Which solvable potential comes closest to a double Gaussian well?

In the continuum in three dimensions, H = −∇² + V(r) (ħ = 1, mass ½), with V(r) = −50e^(−r²) + 20e^(−4r²). With n radial nodes, bound the levels (n = 0, ℓ = 0), (n = 0, ℓ = 1), (n = 0, ℓ = 2) and (n = 1, ℓ = 1) by pointwise comparison with solvable potentials. Errors, in brackets, are relative to the binding energy.

Bounds are rounded outwards (lower ones down, upper ones up). Errors and the gap come from the printed numbers.

Let U be V plus the centrifugal term. If U − W ≥ c everywhere, min–max puts each level above c plus W's level, and U − W ≤ c puts it below. Each c is proved in interval arithmetic, for rounded parameters. Only some of the forms tried are listed. On each side the last is the best, leaving aside any that barely improves on a simpler one. Errors are measured from the middle of the node count's interval.

For n = 0, ℓ = 0, U = −50e^(−r²) + 20e^(−4r²), and a validated node count gives −22.75 < E < −22.74.
- The Coulomb form, W = s(s − 1)/r² − b/r, has the level −b²/(2n + 2s)². With s = 1 and b = 3.71: W = −3.71/r and U − W ≥ −24.26, tightest at r ≈ 0.53. Adding −(3.71/2)² ≈ −3.441 gives E ≥ −27.8 (22%).
- The Pöschl–Teller form, W = α²s(s − 1)/sinh²(αr) − α²b(b + 1) sech²(αr), has the level −α²(b − s − 2n)² if b > s + 2n. With α = 0.74, s = 1 and b = 7.67: W = −36.41479764 sech²(0.74r) and U − W ≥ −0.07, tightest at r ≈ 0.59 and ∞. Adding −(0.74·6.67)² ≈ −24.36 gives E ≥ −24.5 (7.7%).
- From below, the search found no gain from moving s away from 1 in the Coulomb form.
- The oscillator form, W = s(s − 1)/r² + b²r², has the level b(4n + 2s + 1). With s = 1 and b = 3.56: W = 12.6736r² and U − W ≤ −29.98, tightest at r ≈ 0 and 1.2. Adding 3.56·3 ≈ 10.68 gives E ≤ −19.3 (15%).
- Pseudoharmonic, with s = 1.27 and b = 4.34: W = 0.3429/r² + 18.8356r² and U − W ≤ −37.08, tightest at r ≈ 0.35 and 0.94. Adding 4.34·3.54 ≈ 15.36 gives E ≤ −21.7 (4.6%).
The gap is 12%. This is how far the two best curves lie from U:
r | 0.16 | 0.33 | 0.56 | 0.83 | 1.1
probability inside r | 2% | 15% | 50% | 85% | 98%
Pöschl–Teller, below | 5.30 | 2.49 | 0.05 | 1.75 | 5.30
pseudoharmonic, above | 7.48 | 0.02 | 0.76 | 0.23 | 0.75

For n = 0, ℓ = 1, U = −50e^(−r²) + 20e^(−4r²) + 2/r², and a validated node count gives −15.117 < E < −15.116.
- Coulomb, with s = 2 and b = 11.7: W = 2/r² − 11.7/r and U − W ≥ −11.14, tightest at r ≈ 0.68. Adding −(11.7/4)² ≈ −8.56 gives E ≥ −19.7 (30%).
- Pöschl–Teller, with α = 0.91, s = 2 and b = 6.46: W = 1.6562/sinh²(0.91r) − 39.90746396 sech²(0.91r) and U − W ≥ −0.05, tightest at r ≈ 0.71 and ∞. Adding −(0.91·4.46)² ≈ −16.47 gives E ≥ −16.6 (9.8%).
- The Morse form, W = α²b²(e^(−2α(r − s)) − 2e^(−α(r − s))), has the level −α²(b − n − ½)² if b > n + ½, on the whole line, which only lowers it. With α = 2.1, s = 0.578 and b = 2.37: W = 24.770529[e^(−4.2(r − 0.578)) − 2e^(−2.1(r − 0.578))] and U − W ≥ −0.366, tightest at r ≈ 0.32 and 0.79. Adding −(2.1·1.87)² ≈ −15.421 gives E ≥ −15.79 (4.5%).
- Pseudoharmonic, with s = 2.17 and b = 4.52: W = 2.5389/r² + 20.4304r² and U − W ≤ −38.662, tightest at r ≈ 0.41 and 0.87. Adding 4.52·5.34 ≈ 24.137 gives E ≤ −14.52 (3.9%).
- Pöschl–Teller, with α = 0.66, s = 2.31 and b = 12.3: W = 1.31816916/sinh²(0.66r) − 71.259804 sech²(0.66r) and U − W ≤ 28.785, tightest at r ≈ 0.48 and 0.98. Adding −(0.66·9.99)² ≈ −43.473 gives E ≤ −14.68 (2.9%).

For n = 0, ℓ = 2, U = −50e^(−r²) + 20e^(−4r²) + 6/r², and a validated node count gives −7.281 < E < −7.280.
- Coulomb, with s = 3 and b = 19.8: W = 6/r² − 19.8/r and U − W ≥ −0.077, tightest at r ≈ 0.79 and ∞. Adding −(19.8/6)² ≈ −10.890 gives E ≥ −10.97 (51%).
- Pöschl–Teller, with α = 1.1, s = 3 and b = 5.66: W = 7.26/sinh²(1.1r) − 45.611676 sech²(1.1r) and U − W ≥ −0.018, tightest at r ≈ 0.87 and ∞. Adding −(1.1·2.66)² ≈ −8.561 gives E ≥ −8.58 (18%).
- Morse, with α = 2.4, s = 0.721 and b = 1.66: W = 15.872256[e^(−4.8(r − 0.721)) − 2e^(−2.4(r − 0.721))] and U − W ≥ −0.124, tightest at r ≈ 0.38 and 0.88. Adding −(2.4·1.16)² ≈ −7.751 gives E ≥ −7.88 (8.2%).
- Pseudoharmonic, with s = 3.07 and b = 4.34: W = 6.3549/r² + 18.8356r² and U − W ≤ −37.125, tightest at r ≈ 0.35 and 0.94. Adding 4.34·7.14 ≈ 30.988 gives E ≤ −6.13 (16%).
- Kratzer, with s = 5.73 and b = 74.6: W = 27.1029/r² − 74.6/r and U − W ≤ 35.744, tightest at r ≈ 0.66 and 1.2. Adding −(74.6/11.46)² ≈ −42.375 gives E ≤ −6.63 (8.9%).
- Pöschl–Teller, with α = 0.94, s = 3.47 and b = 7.69: W = 7.57324724/sinh²(0.94r) − 59.04754196 sech²(0.94r) and U − W ≤ 8.727, tightest at r ≈ 0.61 and 1.1. Adding −(0.94·4.22)² ≈ −15.736 gives E ≤ −7.00 (3.9%).

For n = 1, ℓ = 1, U = −50e^(−r²) + 20e^(−4r²) + 2/r², and a validated node count gives −1.673 < E < −1.672.
- Morse, with α = 2.3, s = 0.553 and b = 2.27: W = 27.258841[e^(−4.6(r − 0.553)) − 2e^(−2.3(r − 0.553))] and U − W ≥ −0.036, tightest at r ≈ 0.96 and ∞. Adding −(2.3·0.77)² ≈ −3.136 gives E ≥ −3.18 (90%).
- Pöschl–Teller, with α = 1, s = 2.37 and b = 6.57: W = 3.2469/sinh²(r) − 49.7349 sech²(r) and U − W ≤ 3.894, tightest at r ≈ 0.43 and 1.5. Adding −(1·2.2)² ≈ −4.840 gives E ≤ −0.94 (44%).

By these comparisons, the step from (n = 0, ℓ = 2) up to (n = 1, ℓ = 1) is between 3.8 and 7.0, which proves their order.